Temple's bound as a function of the coupling for a quadratic-plus-quartic potential in four dimensions

(a) A particle in four dimensions has H = −∇² + V with V = 9r² + gP and P = r⁴ (ħ²/2m = 1). E₀ is its lowest energy with angular momentum ℓ = 2. Enclose E₀ by explicit functions of a small g ≥ 0.
(b) As in (a), with ℓ = 3.

Bounds are rounded outwards (lower ones down, upper ones up). Percentage gaps come from the rounded numbers as printed.

(a) Writing ψ = r²Yf(r), with Y a spherical harmonic, makes f a radial function in 8 dimensions, with ∇²f = f″ + 7f′/r and weight r⁷.

At g = 0, φ = e^(−3r²/2) has energy 24 and the next level is 36. As P ≥ 0, the next level stays at or above 36. Averaging over the normalized φ², ⟨rⁿ⁺²⟩/⟨rⁿ⟩ = (n + 8)/6, so ⟨r²⟩ = 4/3, ⟨r⁴⟩ = 20/9, ⟨r⁶⟩ = 40/9, ⟨r⁸⟩ = 280/27, ⟨r¹⁰⟩ = 2240/81, ⟨r¹²⟩ = 2240/27, ⟨r¹⁴⟩ = 22400/81 and ⟨r¹⁶⟩ = 246400/243. Then
  ⟨P⟩ = ⟨r⁴⟩ = 20/9
  ⟨P²⟩ = ⟨r⁸⟩ = 280/27
so for g < 27/5, Temple's inequality puts E₀ between η = 24 + 20g/9 and η − (440/81)g²/(12 − 20g/9).

The state f = (1 + gh)φ with h = −r⁴/24 − 5r²/36 + 5/18 has ⟨h⟩ = 0 and cancels the first order, leaving (H − η)f = g²Rφ with R = (P − 20/9)h = −r⁸/24 − 5r⁶/36 + 10r⁴/27 + 25r²/81 − 50/81. Here
  ⟨h²⟩ = ⟨r⁸/576 + 5r⁶/432 − 5r⁴/1296 − 25r²/324 + 25/324⟩ = 35/1944 + 25/486 − 25/2916 − 25/243 + 25/324 = 205/5832
  ⟨R⟩ = ⟨−r⁸/24 − 5r⁶/36 + 10r⁴/27 + 25r²/81 − 50/81⟩ = −35/81 − 50/81 + 200/243 + 100/243 − 50/81 = −35/81
  ⟨hR⟩ = ⟨r¹²/576 + 5r¹⁰/432 − 5r⁸/648 − 25r⁶/243 + 125r⁴/1458 + 125r²/729 − 125/729⟩ = 35/243 + 700/2187 − 175/2187 − 1000/2187 + 1250/6561 + 500/2187 − 125/729 = 1145/6561
  ⟨R²⟩ = ⟨r¹⁶/576 + 5r¹⁴/432 − 5r¹²/432 − 125r¹⁰/972 + 25r⁸/243 + 875r⁶/2187 − 2375r⁴/6561 − 2500r²/6561 + 2500/6561⟩ = 3850/2187 + 7000/2187 − 700/729 − 70000/19683 + 7000/6561 + 35000/19683 − 47500/59049 − 10000/19683 + 2500/6561 = 139250/59049
So the squared norm is N = 1 + 205g²/5832, and the form of H − η is q = 1145g³/6561 − 35g²/81. With Δ = 12 − 20g/9, Temple's inequality reads (Δq − g⁴⟨R²⟩)/(ΔN − q) ≤ E₀ − η ≤ q/N while ΔN > q, that is
  (−140g²/27 + 6680g³/2187 − 54050g⁴/19683)/(12 − 20g/9 + 415g²/486 − 1105g³/4374) ≤ E₀ − η ≤ (1145g³/6561 − 35g²/81)/(1 + 205g²/5832)
Both sides start with the second-order term −35g²/81.

The earlier formula gives the better lower bound at g = 3/2. At three couplings, the best bounds on E₀ and their gap as a share of the second-order term are
g | lower | upper | numerical (uncertified) | size of that term | gap
1/3 | 24.69694 | 24.69936 | 24.69822 | 0.0480 | 5.0%
2/3 | 25.302 | 25.344 | 25.328 | 0.192 | 22%
3/2 | 25.92 | 26.98 | 26.70 | 0.972 | 109%

(b) Writing ψ = r³Yf(r), with Y a spherical harmonic, makes f a radial function in 10 dimensions, with ∇²f = f″ + 9f′/r and weight r⁹.

At g = 0, φ = e^(−3r²/2) has energy 30 and the next level is 42. As P ≥ 0, the next level stays at or above 42. Averaging over the normalized φ², ⟨rⁿ⁺²⟩/⟨rⁿ⟩ = (n + 10)/6, so ⟨r²⟩ = 5/3, ⟨r⁴⟩ = 10/3, ⟨r⁶⟩ = 70/9, ⟨r⁸⟩ = 560/27, ⟨r¹⁰⟩ = 560/9, ⟨r¹²⟩ = 5600/27, ⟨r¹⁴⟩ = 61600/81 and ⟨r¹⁶⟩ = 246400/81. Then
  ⟨P⟩ = ⟨r⁴⟩ = 10/3
  ⟨P²⟩ = ⟨r⁸⟩ = 560/27
so for g < 18/5, Temple's inequality puts E₀ between η = 30 + 10g/3 and η − (260/27)g²/(12 − 10g/3).

The state f = (1 + gh)φ with h = −r⁴/24 − r²/6 + 5/12 has ⟨h⟩ = 0 and cancels the first order, leaving (H − η)f = g²Rφ with R = (P − 10/3)h = −r⁸/24 − r⁶/6 + 5r⁴/9 + 5r²/9 − 25/18. Here
  ⟨h²⟩ = ⟨r⁸/576 + r⁶/72 − r⁴/144 − 5r²/36 + 25/144⟩ = 35/972 + 35/324 − 5/216 − 25/108 + 25/144 = 245/3888
  ⟨R⟩ = ⟨−r⁸/24 − r⁶/6 + 5r⁴/9 + 5r²/9 − 25/18⟩ = −70/81 − 35/27 + 50/27 + 25/27 − 25/18 = −125/162
  ⟨hR⟩ = ⟨r¹²/576 + r¹⁰/72 − 11r⁸/864 − 5r⁶/27 + 85r⁴/432 + 25r²/54 − 125/216⟩ = 175/486 + 70/81 − 385/1458 − 350/243 + 425/648 + 125/162 − 125/216 = 1075/2916
  ⟨R²⟩ = ⟨r¹⁶/576 + r¹⁴/72 − r¹²/54 − 25r¹⁰/108 + 155r⁸/648 + 175r⁶/162 − 100r⁴/81 − 125r²/81 + 625/324⟩ = 3850/729 + 7700/729 − 2800/729 − 3500/243 + 10850/2187 + 6125/729 − 1000/243 − 625/243 + 625/324 = 54275/8748
So the squared norm is N = 1 + 245g²/3888, and the form of H − η is q = 1075g³/2916 − 125g²/162. With Δ = 12 − 10g/3, Temple's inequality reads (Δq − g⁴⟨R²⟩)/(ΔN − q) ≤ E₀ − η ≤ q/N while ΔN > q, that is
  (−250g²/27 + 1700g³/243 − 7225g⁴/972)/(12 − 10g/3 + 55g²/36 − 125g³/216) ≤ E₀ − η ≤ (1075g³/2916 − 125g²/162)/(1 + 245g²/3888)
Both sides start with the second-order term −125g²/162.

At three couplings, the last bounds on E₀ and their gap as a share of the second-order term are
g | lower | upper | numerical (uncertified) | size of that term | gap
1/4 | 30.78904 | 30.79104 | 30.79009 | 0.0482 | 4.1%
1/2 | 31.487 | 31.523 | 31.509 | 0.193 | 19%
1 | 32.32 | 32.96 | 32.79 | 0.772 | 83%